Kambe's coupling scheme for a Heisenberg magnet on a graph of six sites and nine bonds

Site i has spin sᵢ and spin vector Sᵢ (ħ = 1). Find the lowest eigenvalue E₀, and the fields h at which the magnetization jumps when −hΣᵢ Sᵢᶻ is added, for
  (a) H = S₁·S₅ + S₁·S₆ + S₂·S₅ + S₂·S₆ + 3S₃·S₄ + S₃·S₅ + S₃·S₆ + S₄·S₅ + S₄·S₆, with spin 1 on sites 1, 2, 3 and 4; 1/2 on sites 5 and 6
  (b) H = 3S₁·S₅ + 3S₁·S₆ + 3S₂·S₅ + 3S₂·S₆ + 5S₃·S₄ + 3S₃·S₅ + 3S₃·S₆ + 3S₄·S₅ + 3S₄·S₆, with all spins 1
  (c) H = 3S₁·S₅ + 3S₁·S₆ + 3S₂·S₅ + 3S₂·S₆ + 2S₃·S₄ + 3S₃·S₅ + 3S₃·S₆ + 3S₄·S₅ + 3S₄·S₆, with all spins 1/2

(a) Let A = S₁ + S₂, B = S₃ + S₄, C = A + B, D = S₅ + S₆, S = C + D. Then
  H = 3S₃·S₄ + C·D = (3/2)B² − (1/2)C² − (1/2)D² + (1/2)S² − 6.
These squares commute, a group of spin p has the square p(p + 1), and only the triangle rule ties their spins. For each spin of each group, keep the least sum of the terms within it, with the spins of its two parts that reach it:
  For A, spin 0 gives 0; 1 gives 0; 2 gives 0
  For B, spin 0 gives 0; 1 gives 3; 2 gives 9
  For C, spin 0 from (0, 0) gives 0; 1 from (1, 0) gives −1; 2 from (2, 0) gives −3; 3 from (2, 1) gives 3 − 6 = −3; 4 from (2, 2) gives 9 − 10 = −1
  For D, spin 0 gives 0; 1 gives −1
  For S, spin 0 from (1, 1) gives −1 − 1 = −2; 1 from (2, 1) gives −3 − 1 + 1 = −3; 2 from (2, 1) gives −3 − 1 + 3 = −1; 3 from (2, 1) gives −3 − 1 + 6 = 2; 4 from (3, 1) gives −3 − 1 + 10 = 6; 5 from (4, 1) gives −1 − 1 + 15 = 13

So E₀ = −3 − 6 = −9, at total spin 1. Minimizing each square separately would give −17, 89% too low. The slopes of the lower convex hull of the last line are the fields: the magnetization jumps to 2 at h = 2, to 3 at h = 3, to 4 at h = 4 and to 5 at h = 7.

(b) With the same groups,
  H = 5S₃·S₄ + 3C·D = (5/2)B² − (3/2)C² − (3/2)D² + (3/2)S² − 10.
The least partial sums are
  For A, spin 0 gives 0; 1 gives 0; 2 gives 0
  For B, spin 0 gives 0; 1 gives 5; 2 gives 15
  For C, spin 0 from (0, 0) gives 0; 1 from (1, 0) gives −3; 2 from (2, 0) gives −9; 3 from (2, 1) gives 5 − 18 = −13; 4 from (2, 2) gives 15 − 30 = −15
  For D, spin 0 gives 0; 1 gives −3; 2 gives −9
  For S, spin 0 from (2, 2) gives −9 − 9 = −18; 1 from (3, 2) gives −13 − 9 + 3 = −19; 2 from (4, 2) gives −15 − 9 + 9 = −15; 3 from (4, 2) gives −15 − 9 + 18 = −6; 4 from (4, 2) gives −15 − 9 + 30 = 6; 5 from (4, 2) gives −15 − 9 + 45 = 21; 6 from (4, 2) gives −15 − 9 + 63 = 39

So E₀ = −19 − 10 = −29, at total spin 1. Minimizing each square separately would give −49, 69% too low. The magnetization jumps to 2 at h = 4, to 3 at h = 9, to 4 at h = 12, to 5 at h = 15 and to 6 at h = 18.

(c) With the same groups,
  H = 2S₃·S₄ + 3C·D = B² − (3/2)C² − (3/2)D² + (3/2)S² − 3/2.
The least partial sums are
  For A, spin 0 gives 0; 1 gives 0
  For B, spin 0 gives 0; 1 gives 2
  For C, spin 0 from (0, 0) gives 0; 1 from (1, 0) gives −3; 2 from (1, 1) gives 2 − 9 = −7
  For D, spin 0 gives 0; 1 gives −3
  For S, spin 0 from (1, 1) gives −3 − 3 = −6; 1 from (2, 1) gives −7 − 3 + 3 = −7; 2 from (2, 1) gives −7 − 3 + 9 = −1; 3 from (2, 1) gives −7 − 3 + 18 = 8

So E₀ = −7 − 3/2 = −17/2, at total spin 1. Minimizing each square separately would give −27/2, 59% too low. The magnetization jumps to 2 at h = 6 and to 3 at h = 9.